Building the Kantorovich potential of three electrons on 8 sites of a triangular lattice

A finite lattice model has three electrons, at most two per site. Along two unit vectors at 60°, the sites are A (1,0), B (0,1), C (1,1), D (2,1), E (0,2), F (2,2), G (0,3), H (1,3):

   A
  B C D
   E   F
    G H

The Coulomb pair energy 120/r is rounded to w = 120, 69, 60, 45, 40 at squared distances r² = 1, 3, 4, 7, 9. A pair on one site has w = 240. The mean occupations are ρ = A 0.2, B 0.2, C 0.3, D 0.8, E 0.2, F 0.8, G 0.2, H 0.3. A plan is a mixture of configurations (lists of occupied sites) with these means, and V is the least mean repulsion of any plan. No quantum state with these occupations has less.

The pair energies are
    A   B   C   D   E   F   G   H
A 240 120 120  69  69  45  45  40
B     240 120  60 120  45  60  45
C         240 120 120  69  69  60
D             240  69 120  60  69
E                 240  60 120  69
F                     240  69 120
G                         240 120
H                             240

Given any potential u on the sites, call a configuration's repulsion minus its sum of u its net energy. If c is the lowest of the 112 net energies, averaging gives V ≥ c + Σ u_i ρ_i. Start from the Fermi–Amaldi potential, 2/3 of Σ_j w_ij ρ_j, rounded: u = A 156, B 161, C 218, D 264, E 180, F 259, G 169, H 197. The lowest is BDF, with c = 225 − 161 − 264 − 259 = −459, so V ≥ −459 + 676.1 = 217.1.

If every lowest configuration has at most k electrons in a set S, but ρ(S) > k, raising u on S by δ gains δ(ρ(S) − k), until a fuller configuration ties. Each step scans many sets for an S with a large gain. It lists the configurations that are lowest, then one that ties with them soonest and its present net energy.
1. S = ACGH has ρ = 1 but gets none from BDF. ADH has 2 there, at 178 − 156 − 264 − 197 = −439, so δ = 20/2 = 10. Now u = (166, 161, 228, 264, 180, 259, 179, 207), c = −459, V ≥ 227.1.
2. S = CDEFH has ρ = 2.4 but gets 2 from ADH, BDF, CFG. DEF has 3 there, at 249 − 264 − 180 − 259 = −454, so δ = 5. Now u = (166, 161, 233, 269, 185, 264, 179, 212), c = −469, V ≥ 229.1.
3. S = FH has ρ = 1.1 but gets 1 from ADH, BDF, CFG, DEF. CFH has 2 there, at 249 − 233 − 264 − 212 = −460, so δ = 9. Now u = (166, 161, 233, 269, 185, 273, 179, 221), c = −478, V ≥ 230.
4. S = DFGH has ρ = 2.1 but gets 2 from ADH, BDF, CFG, CFH, DEF. DFG has 3 there, at 249 − 269 − 273 − 179 = −472, so δ = 6. Now u = (166, 161, 233, 275, 185, 279, 185, 227), c = −490, V ≥ 230.6.
5. S = CD has ρ = 1.1 but gets 1 from ADH, BDF, CFG, CFH, DEF, DFG. CDH has 2 there, at 249 − 233 − 275 − 227 = −486, so δ = 4. Now u = (166, 161, 237, 279, 185, 279, 185, 227), c = −494, V ≥ 231.
6. S = ACDF has ρ = 2.1 but gets 2 from ADH, BDF, CDH, CFG, CFH, DEF, DFG. ADF has 3 there, at 234 − 166 − 279 − 279 = −490, so δ = 4. Now u = (170, 161, 241, 283, 185, 283, 185, 227), c = −502, V ≥ 231.4.

The lowest configurations can now be mixed into ρ, and such a plan attains the bound:
probability | configuration | repulsion | sum of u
0.2 | BDF | 60 + 45 + 120 = 225 | 727
0.2 | DEF | 69 + 120 + 60 = 249 | 751
0.1 | ADF | 69 + 45 + 120 = 234 | 736
0.1 | ADH | 69 + 40 + 69 = 178 | 680
0.1 | CDH | 120 + 60 + 69 = 249 | 751
0.1 | CFG | 69 + 69 + 69 = 207 | 709
0.1 | CFH | 69 + 60 + 120 = 249 | 751
0.1 | DFG | 120 + 60 + 69 = 249 | 751
Hence V = 0.2·225 + 0.2·249 + 0.1·234 + 0.1·178 + 0.1·249 + 0.1·207 + 0.1·249 + 0.1·249 = 231.4, which is 275.78 below the mean field, ½Σ_ij w_ij ρ_i ρ_j = 507.18. Relative to that 275.78, the gap was 5.2% initially, 1.6% after step 1, 0.51% after step 3 and 0.15% after step 5.

Other starting points would have given:
trial potential | u, rounded | lowest | V ≥ | gap
zero | 0, 0, 0, 0, 0, 0, 0, 0 | AFG | 159 | 26%
the Hartree potential Σ_j w_ij ρ_j | 234, 242, 327, 396, 270, 389, 253, 296 | DEF | 208.7 | 8.2%
the potential of ρ less the one unit of charge nearest the site (its own first) | 105, 104, 171, 180, 131, 173, 124, 140 | CFG | 207.5 | 8.7%